Ranking 4 shapes of H₈⁷⁺

Shape I: Sites 1–8 are fixed at (0,3,2), (1,0,3), (1,2,1), (2,1,2), (2,3,0), (3,0,1), (3,2,3) and (4,3,2), in units of 1.4/√3.
Shape II: Sites 1–8 are fixed at (0,2,4), (1,1,3), (1,3,1), (2,0,0), (2,2,2), (3,1,1), (3,3,3) and (4,4,2), in units of 1.4/√3.
Shape III: Sites 1–8 are fixed at (0,2,2), (1,1,1), (1,3,3), (2,0,2), (2,2,0), (2,2,4), (3,1,3) and (3,3,1), in units of 1.4/√3.
Shape IV: Sites 1–8 are fixed at (0,0,0), (0,2,2), (1,1,1), (1,3,3), (2,2,0), (2,4,2), (3,3,1) and (4,4,0), in units of 1.4/√3.
Each site holds a proton. An electron in ℝ³ has H = −½Δ − Σ Zᵢ/rᵢ in atomic units, Zᵢ being the 8 charges and rᵢ its distances to them. How do I, II, III and IV rank by the ground energy E, and by E + U with the nuclear repulsion U?

Bounds are rounded outwards (lower ones down, upper ones up). Differences and the percentage come from the printed bounds.

First, each one's point group, its repulsion, and the upper bound from an atomic orbital exp(−Zᵢrᵢ) on the best site:
I (C₁): U = 7/1.4 + 11/√(15.68/3) + 6/√(21.56/3) + 1/√(31.36/3) + 3/√(37.24/3) is in [13.210418, 13.210419]. Site 4 feels the potential 4/1.4 + 3/2.29 ≈ 4.17, and gives E ≤ −4.20.
II (C₃): U = 7/1.4 + 9/√(15.68/3) + 6/√(21.56/3) + 3/√(37.24/3) + 3/√15.68 is in [12.783920, 12.783921]. Site 5 feels the potential 4/1.4 + 3/2.29 ≈ 4.17, and gives E ≤ −4.20.
III (Cs): U = 8/1.4 + 11/√(15.68/3) + 8/√(21.56/3) + 1/√(31.36/3) is in [13.819266, 13.819267]. Site 2 feels the potential 3/1.4 + 3/2.29 + 1/2.68 ≈ 3.83, and gives E ≤ −3.96.
IV (Cs): U = 8/1.4 + 10/√(15.68/3) + 3/√(21.56/3) + 4/√(37.24/3) + 2/√15.68 + 1/√(62.72/3) is in [13.066539, 13.066540]. Site 3 feels the potential 3/1.4 + 2/2.29 + 1/2.68 + 1/3.52 ≈ 3.67, and gives E ≤ −3.82.

By Lieb's monotonicity theorem, E can't fall if none of the 28 distances shrinks. No matching of equal nuclei does that for any two of I, II, III and IV.

Write E = −k²/2. Relative to −½Δ + k²/2, each k/rᵢ has the eigenvalue 1/n on the nth shell of Sturmians (hydrogen orbitals with exponent k) about its site. Raising these to 1/(N+1) past shell N can only strengthen the attraction, and dropping them only weaken it, so finite matrices enclose E (Birman–Schwinger). The table has these enclosures, and how many of the 6 pairs they order.
N | I | II | III | IV | by E | by E+U | time
2 | [−5.95, −2.68] | [−5.94, −2.60] | [−5.93, −2.75] | [−5.93, −2.61] | 0 | 0 | 0.2 s
4 | [−4.69, −4.22] | [−4.62, −4.05] | [−4.69, −4.32] | [−4.55, −3.96] | 0 | 3 | 0.3 s
7 | [−4.622, −4.593] | [−4.534, −4.501] | [−4.628, −4.602] | [−4.443, −4.398] | 5 | 6 | 1.7 s

N = 7 leaves open I/III in E. The ground state is invariant under its point group, and the same shells give a floor ρ under the second invariant level. So an invariant Gaussian trial function with variance σ² has Temple's E ≥ ⟨H⟩ − σ²/(ρ − ⟨H⟩).
I: 904 functions (79 s) give E ≤ ⟨H⟩ ≤ −4.611669 and σ² ≤ 8.35×10⁻⁵; with ρ = −3.83, E(I) ≥ −4.611669 − 8.35×10⁻⁵/0.781669 ≥ −4.61178.
III: 554 functions (48 s) give E ≤ ⟨H⟩ ≤ −4.6185814 and σ² ≤ 6.64×10⁻⁵; with ρ = −3.93, E(III) ≥ −4.6185814 − 6.64×10⁻⁵/0.6885814 ≥ −4.618678.

With the best bounds above, the differences in E are I − III in [0.00680, 0.00701], II − I in [0.077, 0.111] and IV − II in [0.058, 0.136]. So III < I < II < IV. The widest enclosure is 26% of the least difference between III and IV, 0.1755814. Despite a smaller U, II binds the electron better than IV. The single orbitals wrongly put I below III and II below III. The differences in E + U are I − II in [0.315, 0.349], IV − I in [0.024, 0.070] and III − IV in [0.532, 0.578]. So II < I < IV < III. I beats IV although its nuclei repel more.